Bounds on the spread of a 2a₁ hole in plumbane

Plumbane, PbH₄, is a regular tetrahedron with twofold axes x, y and z. It has Pb–H = 1.77 Å. Ĥ is the Coulomb Hamiltonian of 8 electrons (18 more are frozen) in 8 orbitals: 2a₁² 3t₂⁶ of Hartree–Fock (RHF) in def2-TZVP (whose core potential replaces a further 60 electrons, not counted in the labels), and the span of their 4 most occupied MP2 natural virtuals. Its rounded integrals define a finite-basis problem, not the continuum one. Energies are in eV, with totals counted from E(RHF) = −194.075 Eh. The Fock levels are 2a₁ −19.37, 3t₂ −11.71, 3a₁ 7.00 and 4t₂ 9.56. Percentages are uncertified weights of vectors in excitations i → a of the RHF determinant (only the largest are listed).

ψ is the lowest of 468 ¹A states (in D₂). An electron is suddenly removed from 2a₁. Bound the probability F(t) that the ion is left less than t above ψ, from k Lanczos steps on the normalized hole state. Their diagonal and off-diagonal elements a_k and b_k are fixed by its first 2k energy moments (ψ comes from an untimed, verified diagonalization). Bounds are rounded outwards. Widths are taken from the printed bounds; other table entries, intermediate steps and diagnostics use unrounded values.

The 2a₁ spin orbital has occupation 0.9934, and its hole spreads over 588 ²A states with mean a₁ = 19.489, against Koopmans' 19.37. The variance, b₁² = 3.277², is 57% 3t₂² → 4t₂, 25% 3t₂² → 3a₁ and 7.6% 2a₁² → 3a₁. By Cantelli, F(15) ≤ 3.277²/(3.277² + 4.489²) ≈ 0.348 and F(27) ≥ 7.511²/(3.277² + 7.511²) ≈ 0.840.

With a₂ = 24.524 and b₂ = 4.936, the orthonormal polynomials at t = 21 are p₁ = 1.511/3.277 = 0.4611 and p₂ = (−3.524×0.4611 − 3.277)/4.936 = −0.9931. So a line at 21 can hold at most 1/(1 + 0.4611² + 0.9931²) ≈ 0.455. It does so when the Lanczos matrix is extended to 3×3 with the diagonal element 21 − 4.936×0.4611/(−0.9931) ≈ 23.3, which gives the rounded weights 0.4836 at 16.8, 0.4548 at 21 and 0.0616 at 29.5. By the Chebyshev–Markov–Stieltjes inequalities, its weight below t, without and with that line, encloses the true one: F(21) is in [0.483, 0.939]. No gap is needed.

The chain goes on with (a, b) = (41.1, 6.3), (49.5, 11.4), …, and 32 steps take 9 ms. The table bounds F(t), and its last row the most that any cell of a fine partition of the energy axis can hold:
t | k = 1 | k = 2 | k = 4 | k = 8 | k = 16 | k = 32
15 | [0, 0.348] | [0, 0.148] | [0, 0.003] | [0, 0.001] | [0, 0.001] | [0, 0.001]
17 | [0, 0.635] | [0, 0.550] | [0, 0.066] | [0, 0.001] | [0, 0.001] | [0, 0.001]
18 | [0, 0.829] | [0, 0.827] | [0.508, 0.753] | [0.744, 0.748] | [0.747, 0.748] | [0.747, 0.748]
19 | [0, 0.979] | [0.105, 0.894] | [0.716, 0.755] | [0.746, 0.748] | [0.747, 0.748] | [0.747, 0.748]
20 | [0.023, 1] | [0.321, 0.919] | [0.734, 0.757] | [0.746, 0.748] | [0.747, 0.748] | [0.747, 0.748]
21 | [0.175, 1] | [0.483, 0.939] | [0.740, 0.760] | [0.747, 0.748] | [0.747, 0.748] | [0.747, 0.748]
23 | [0.534, 1] | [0.657, 0.977] | [0.744, 0.786] | [0.747, 0.751] | [0.747, 0.748] | [0.747, 0.748]
27 | [0.840, 1] | [0.845, 1] | [0.975, 0.999] | [0.988, 0.998] | [0.990, 0.998] | [0.997, 0.998]
any one line | ≤ 1 | ≤ 0.86 | ≤ 0.76 | ≤ 0.75 | ≤ 0.75 | ≤ 0.75

Diagonalization (uncertified) finds the main lines 0.75 at 17.63 (71% 2a₁ hole), 0.24 at 24.76 (39% 3t₂² → 3a₁) and 0.0089 at 26.98 (34% 3t₂² → 3a₁). By k = 32, at least 25% of the 2a₁ hole is provably outside its strongest line.

For each hole, the same bounds on F at a window's two ends bound the weight in it:
hole | occupation | a₁ | b₁ | k | heaviest Ritz line | window | weight in it
2a₁ | 0.993 | 19.49 | 3.28 | 32 | 0.747 at 17.63 | 16 to 20 | [0.747, 0.748]
3t₂ | 0.982 | 12.11 | 3.99 | 32 | 0.928 at 11.05 | 9 to 13 | [0.927, 0.928]